Metropolis dynamics of an Ising chain with a three-spin coupling

Each site of an infinite chain has a spin + or −. A configuration's weight has a factor 3/2 for each triple of consecutive spins whose product is +. Each site flips at the rate min(1, new weight/old weight). Bound the generator's gap Δ in equilibrium.

All bounds are rounded outwards (lower ones down, upper ones up), and the certificate's g − Σa is rounded down. The percentage width comes from the printed bounds, as does the percentage after “at least”, which is rounded down.

Minus the generator is H = Σhᵢ, where hᵢ flips site i (the dot), and is a projector times the sum g of its two rates:
context | + → − | − → + | g
++·++ −−·−− | 8/27 | 1 | 35/27
++·+− ++·−− +−·−− −+·++ −−·++ −−·−+ | 2/3 | 1 | 5/3
++·−+ +−·++ +−·−+ −+·+− −+·−− −−·+− | 1 | 2/3 | 5/3
+−·+− −+·−+ | 1 | 8/27 | 35/27

Path coupling gives Δ ≥ κ if a one-site difference between two copies always heals faster, by κ, than it spreads. It spreads to a neighbour at the difference of that neighbour's two flip rates. The worst contexts, one for each net rate:
context | healing rate | spreading rates at offsets −2,−1,1,2 | net
+++−·+−−− | 35/27 | 1/3, 1/3, 19/27, 1/3 | −11/27
++++·++−− | 35/27 | 10/27, 19/27, 1/3, 1/3 | −4/9
++−−·−−++ | 35/27 | 1/3, 19/27, 19/27, 1/3 | −7/9
++++·+++− | 35/27 | 10/27, 19/27, 19/27, 1/3 | −22/27
++++·++++ | 35/27 | 10/27, 19/27, 19/27, 10/27 | −23/27
So it fails.

On 2 free sites (in parentheses) between fixed ones, the nonzero blocks of H are
++(++,+−,−+,−−)++ (and 3 more with this spectrum): [[16,−8,−8,0], [−27,54,0,−27], [−27,0,54,−27], [0,−18,−18,36]]/27, characteristic polynomial x(x − 2)(81x² − 318x + 220), eigenvalues 0, (53 − √829)/27, 2, (53 + √829)/27
++(++,+−,−+,−−)+− (and 3 more with this spectrum): [[26,−18,−8,0], [−27,54,0,−27], [−27,0,54,−27], [0,−18,−8,26]]/27, eigenvalues 0, 26/27, 2, 80/27
++(++,+−,−+,−−)−+ (and 7 more with this spectrum): [[5,−3,−2,0], [−2,4,0,−2], [−3,0,6,−3], [0,−3,−2,5]]/3, eigenvalues 0, 5/3 (×2), 10/3

On 3 free sites, the slowest blocks of H are
++(+++,++−,+−+,+−−,−++,−+−,−−+,−−−)++ (and 3 more with this spectrum): [[24,−8,−8,0,−8,0,0,0], [−27,72,0,−27,0,−18,0,0], [−27,0,81,−27,0,0,−27,0], [0,−18,−18,54,0,0,0,−18], [−27,0,0,0,72,−18,−27,0], [0,−27,0,0,−27,81,0,−27], [0,0,−18,0,−18,0,54,−18], [0,0,0,−27,0,−18,−27,72]]/27, characteristic polynomial x(3x² − 14x + 14)(243x⁵ − 3456x⁴ + 18567x³ − 46632x² + 53866x − 22260), eigenvalues 0, 0.926, (7 − √7)/3, 1.96, 2.88, …
++(+++,++−,+−+,+−−,−++,−+−,−−+,−−−)+− (and 7 more with this spectrum): [[34,−18,−8,0,−8,0,0,0], [−27,72,0,−27,0,−18,0,0], [−27,0,81,−27,0,0,−27,0], [0,−18,−8,44,0,0,0,−18], [−27,0,0,0,81,−27,−27,0], [0,−27,0,0,−18,72,0,−27], [0,0,−18,0,−18,0,63,−27], [0,0,0,−27,0,−18,−18,63]]/27, eigenvalues 0, 1.03, 1.47, 1.94, 2.86, …

A short certificate, checked exactly, is M = 0.5{h₁,h₂} + 0.5{h₂,h₃} + {h₁,h₃} + ΣᵢΣ_P aᵢ(P) g(P) Pᵢ ≥ 0, where h = Σg(P) P, with one projector P for each context:
context | g | a₁, a₂, a₃ | g − Σa
++·++, −−·−− | 35/27 | 0.2, 0.2, 0.21 | 0.686
++·+−, +−·++, −−·−+ | 5/3 | 0.05, 0.75, 0.18 | 0.686
++·−+ | 5/3 | 0.16, 0.75, 0.07 | 0.686
++·−−, +−·−+, −+·+−, −−·++ | 5/3 | 0.8, −0.5, 0.68 | 0.686
+−·+−, −+·−+ | 35/27 | 0.2, 0.22, 0.19 | 0.686
+−·−− | 5/3 | 0.16, 0.8, 0.02 | 0.686
−+·++, −−·+− | 5/3 | 0.2, 0.75, 0.03 | 0.686
−+·−− | 5/3 | 0, 0.8, 0.18 | 0.686
The anticommutators have total weight 1 at each distance up to 2, as in H², and farther terms commute and have products ≥ 0. So the translates of M add up to at most H² − 0.686H, and Δ ≥ 0.686.

The transfer matrix on ++, +−, −+, −− is [[3,2,0,0], [0,0,2,3], [2,3,0,0], [0,0,3,2]]/2. From (2x − 5)(8x³ − 5) = 0 its top eigenvalue is 5/2, with eigenvector (1, 1, 1, 1). So P(+++) = 3/20, P(++−) = 1/10, P(+−+) = 1/10, P(+−−) = 3/20, P(−++) = 1/10, P(−+−) = 3/20, P(−−+) = 3/20, P(−−−) = 1/10.

Upper bounds. A test function Σₓe^(ikx)uₓ gives Δ ≤ f/S, its Dirichlet form over its variance, per site. Below, [w] is 1 where the string w occurs and 0 elsewhere. For u = [++] at k = 0, f sums probability × rate × |change|² over one direction of each move that contributes: ++(−→+)+ 1/25 × 1 × 4; ++(−→+)−+ 9/250 × 2/3 × 1; ++(−→+)−− 3/125 × 1 × 1; −+(−→+)++ 3/125 × 1 × 4; −+(−→+)+− 9/250 × 2/3 × 4; −+(−→+)−+ 27/500 × 8/27 × 1; −+(−→+)−− 9/250 × 2/3 × 1; +−(−→+)++ 9/250 × 2/3 × 1; +−(−→+)+− 27/500 × 8/27 × 1; −−(−→+)++ 3/125 × 1 × 1; −−(−→+)+− 9/250 × 2/3 × 1. S is the Fourier sum of the covariances at all distances. The best few distinct bounds from each length of string, with k the best multiple of π/2 or π/3 for each u:
u | mean | covariance at distance 0, 1, … | k | S | f | Δ ≤
spin | 0 | 1, 0, 0 | 0 | 13/12 | 176/125 | 1.30
[++] | 1/4 | 3/16, 7/80, 11/400 | 0 | 85/192 | 66/125 | 1.20
[−−] | 1/4 | 3/16, 3/80, −9/400 | 2π/3 | 3/16 | 33/125 | 176/125
[+++] | 3/20 | 51/400, 27/400, 63/2000 | 0 | 567/1600 | 57/125 | 1.29
[−+−] | 3/20 | 51/400, −9/400, 27/2000 | 2π/3 | 63/400 | 6/25 | 32/21
[++++] | 9/100 | 819/10000, 459/10000, 243/10000, 567/50000 | 0 | 2043/8000 | 1136/3125 | 1.43
Optimizing u on 3, 4, 5, 7, 9 sites (4, 8, 16, 64, 256 parameters, 0.5 s) gives Δ ≤ 1.112, 1.092, 1.088, 1.086, 1.086 at k = 0.

Lower bounds. Let εₘ be the least nonzero level of m consecutive terms with the worst fixed boundary. Terms more than 2 apart commute, so their products are ≥ 0, and ‖h‖ ≤ 5/3. Squaring the block and adding its translates, as Knabe did, then gives Δ ≥ (mεₘ − 2² × 5/3)/(m − 2). Gosset and Mozgunov's weights j(m + 1 − j) on the terms give (225/196)(ε₈ − 8/9) at m = 8. More flexibly, a semidefinite program makes Σᵢⱼhᵢhⱼ/(m − |i − j|) − γΣhᵢ/m + Y⊗1 − 1⊗Y ≥ 0 on the block, where Y acts on the excited states of m − 1 terms, within each class of strings that they connect. Over all translates Y cancels and only distant products are missing, so H² ≥ γH and Δ ≥ γ.
m | largest matrix | εₘ ≥ | that boundary | Knabe | Gosset–Mozgunov | unknowns in Y | γ | seconds
3 | 8 | 0.9257 | ++…++ | none | none | 96 | 0.952 | 0.07
4 | 16 | 0.9620 | ++…++ | none | none | 448 | 1.040 | 0.1
5 | 32 | 0.9692 | ++…++ | none | none | 1920 | 1.074 | 2
6 | 64 | 0.9921 | ++…++ | none | none | – | not run | 0.04
7 | 128 | 1.008 | ++…++ | 0.0778 | none | – | not run | 0.1
8 | 256 | 1.011 | ++…++ | 0.236 | 0.140 | – | not run | 0.6

What mattered at m = 5. Each version of that inequality is limited by a worst block state (uncertified), whose products at distance 0, 1, … add up to about the best γ, in units of its energy. With Y = 0 it has 18, 26, 12, 26, 18% of its energy on successive terms (averaged over degenerate states), whereas Y forces equal shares.
version | % of its energy in the leading contexts | products by distance | γ
Y = 0 | ++·++: 11, +−·+−: 11, −+·−+: 11, −−·−−: 11, the rest: 57 (100% in all before rounding) | 1.507, −0.499, −0.224, 0.015, 0.002 | 0.801
no products beyond distance 2 | ++·++: 12, +−·+−: 12, −+·−+: 12, −−·−−: 12, the rest: 52 | 1.491, −0.359, −0.152 | 0.980
full | ++·++: 8, +−·+−: 8, −+·−+: 8, −−·−−: 8, the rest: 67 (100% in all before rounding) | 1.544, −0.276, −0.231, 0.028, 0.009 | 1.074

So 1.074 ≤ Δ ≤ 1.086, a width of 1.1% of the upper bound. The level ε₈ ≤ 1.012, with 13, 18, 7, 12, 12, 7, 18, 13% of its energy on successive terms (averaged over its degenerate states), lies at least 5.7% below Δ: the ends put it inside the bulk gap.